Entropy of a three-state model with exclusions up to second neighbours on the square lattice

Each site of the infinite square lattice is in one of the states a, b, c. Nearest neighbours may not form the pair cc, and diagonal neighbours may not form the pairs aa, bb or cc, in either order. All allowed configurations have weight 1. Bound κ = lim Z^(1/N), where Z sums these weights on a rectangle of N sites with free boundaries. The entropy per site is ln κ.

Bounds are rounded outwards (lower ones down, upper ones up). Gaps and percentages come from the printed numbers.

Let λₙ and μₙ be the growth factors of Z per row on an open strip and on a cylinder, with rows of n sites. Building Z column by column instead uses a matrix S that is symmetric, because the weights are mirror symmetric. Rayleigh's principle for S, with half of a strip as trial vector, gives κ^(n−m) ≥ λₙ/λₘ for odd m < n, and tr Sⁿ gives κⁿ ≤ μₙ for even n (Calkin–Wilf).

Each growth factor is the top eigenvalue of a transfer matrix T. Rows equivalent under spatial symmetry or exchanging a with b form one class. Entry (i, j) sums the weights of all rows of class j that can follow one of class i. Rows that are forbidden, or that nothing can follow, are left out.

Strip of 1, on a, c: T = [2 1; 2 0], so λ₁ = 1 + √3 ≈ 2.7321.
Strip of 2, on aa, ab, ac: T = [1 0 2; 0 1 2; 1 1 0] has the characteristic factor x² − x − 4, so λ₂ = (1 + √17)/2 ≈ 2.5616. Closing it changes nothing, so μ₂ = λ₂.
Strip of 3, on aaa, aab, aac, aba, abc, aca, cac: T = [1 0 2 0 0 1 1; 0 0 0 0 0 1 0; 1 0 1 0 0 0 0; 0 0 0 1 2 1 1; 0 0 0 1 1 0 0; 1 2 0 1 0 0 0; 1 0 0 1 0 0 0] maps (34, 8, 15, 34, 15, 26, 21) to (111, 26, 49, 111, 49, 84, 68), so 84/26 ≤ λ₃ ≤ 49/15. Numerically, λ₃ ≈ 3.2570.
Cylinder of 3, on aaa, aac: T = [1 3; 1 0], so μ₃ = (1 + √13)/2 ≈ 2.3028.
Strip of 4, on aaaa, aaab, aaac, aaba, aabc, aaca, abab, abac, abbc, abcb, acac, caac, cabc: T = [1 0 2 0 0 2 0 0 0 0 2 1 0; 0 0 0 0 0 1 0 0 0 0 1 0 0; 1 0 1 0 0 1 0 0 0 0 0 0 0; 0 0 0 0 0 0 0 0 0 1 1 0 0; 0 0 0 0 0 0 0 0 0 1 0 0 0; 1 1 1 0 0 0 0 0 1 0 0 0 0; 0 0 0 0 0 0 1 2 0 2 2 0 1; 0 0 0 0 0 0 1 1 0 1 0 0 0; 0 0 0 0 0 1 0 0 0 0 0 0 0; 0 0 0 1 1 0 1 1 0 0 0 0 0; 1 1 0 1 0 0 1 0 0 0 0 0 0; 1 0 0 0 0 0 0 0 0 0 0 0 0; 0 0 0 0 0 0 1 0 0 0 0 0 0] maps (50, 12, 22, 12, 5, 21, 50, 22, 5, 21, 30, 12, 12) to (208, 51, 93, 51, 21, 89, 208, 93, 21, 89, 124, 50, 50), so 124/30 ≤ λ₄ ≤ 51/12. Numerically, λ₄ ≈ 4.1847.
Cylinder of 4, on aaaa, aaab, aaac, abab, abac, acac: T = [1 0 4 0 0 2; 0 0 0 0 0 1; 1 0 1 0 0 0; 0 0 0 1 4 2; 0 0 0 1 1 0; 1 2 0 1 0 0] has the characteristic factor x⁴ − 2x³ − 9x² + 8x + 6, so μ₄ ≈ 3.7238.

Each eigenvalue lies between a Rayleigh quotient and the largest ratio (Tv)ᵢ/vᵢ of a positive vector (Collatz–Wielandt), and what follows uses those enclosures unrounded, or the exact values. The table takes the best m, and gives the least gap so far in ln κ over the entropy, Δ ≈ 0.297 per site.
n | m | κ ≥ | κ ≤ | gap/Δ | time
2 | 1 | 0.9375 | 1.6005 | 180% | <0.01 s
3 | 1 | 1.0918 | – | 129% | <0.01 s
4 | 3 | 1.2848 | 1.3892 | 26% | <0.01 s
5 | 3 | 1.2996 | – | 22% | <0.01 s
6 | 5 | 1.3229 | 1.3550 | 8.1% | <0.01 s
7 | 5 | 1.3281 | – | 6.8% | <0.01 s
8 | 7 | 1.3371 | 1.3481 | 2.8% | 0.06 s
9 | 7 | 1.3391 | – | 2.3% | 0.06 s
10 | 9 | 1.3426 | 1.3465 | 0.98% | 0.8 s
11 | 9 | 1.3434 | – | 0.78% | 0.8 s
12 | 11 | 1.34472 | 1.34608 | 0.34% | 10 s

Parity matters here: μ₃^(1/3) = 1.321 is below κ. The trial vector may also weight the states a, b, c along each side of the strip: (0, 2, 1) lifts √(λ₃/λ₁) from 1.0918 to 1.3429, and (0, 2, 1) lifts √(λ₅/λ₃) from 1.29966 to 1.34558.

Altogether 1.34558 ≤ κ ≤ 1.34608, so 0.29682 ≤ ln κ ≤ 0.29720. Averaging each interaction independently, like Pauling, gives κ ≈ 3 × (8/9)² × 4/9 = 1.0535, whose logarithm lies 82% of Δ below the lower bound.